Onsager's bound for 30 ions in a round harmonic trap

30 classical point ions move in three dimensions, each of charge q = 1. A pair at distance r has the energy qq′/r, and the trap gives each particle ρ²/2, where ρ is its distance from the centre. A charge 30 of the same sign is fixed at the centre. Enclose the lowest energy E₀.

Bounds are rounded outwards (lower ones down, upper ones up). Gaps come from the printed bounds.

Onsager's idea is to smear each charge over a ball of radius a. By Newton's theorem that can only lower the repulsions, and it adds the self-energy 3q²/(5a). The result is a charged fluid, whose energy is convex in its density, so it can't lie below the fluid's equilibrium.

The fluid. A layer that encloses the charge y balances at ρ³ = y, and adds (3/2)(y²)^(1/3) per unit charge, whose integral is 0.9(y⁵)^(1/3). Here y runs from 30 to 60, so ρ runs from 3.1072 to 3.9149 and the energy is 566.93.

Smearing also raises a particle's trap energy by (3/10)qa². The two costs are least at a³ = q, when the ball has the fluid's density, and then total 0.9q²/a. So a = 1, and with the unrounded a each particle costs 0.9. Subtracting 27.00 gives E₀ ≥ 539.93.

The best of 300 numerical descents gives 539.93 ≤ E₀ ≤ 543.62. Its particles lie at these ρ:
fluid | crystal | 2a | median distance to the nearest particle
3.11–3.91 | 30 at 3.47–3.48 | 2.00 | 2.21

No two balls overlap in it, so the whole gap is the smeared crystal's energy above the fluid's. Relative to the correlation energy, 23.31, by which the crystal undercuts the 566.93 of the fluid, the gap is 16%. Other shapes, each at its best size, do no better:
smearing | lower bound | gap
hollow spheres | 538.58 | 22%
Gaussian clouds | 539.01 | 20%

By the virial theorem the trap holds a third of E₀, so in any ground state its energy is between 179.97 and 181.21, and the root-mean-square ρ between 3.4638 and 3.4758.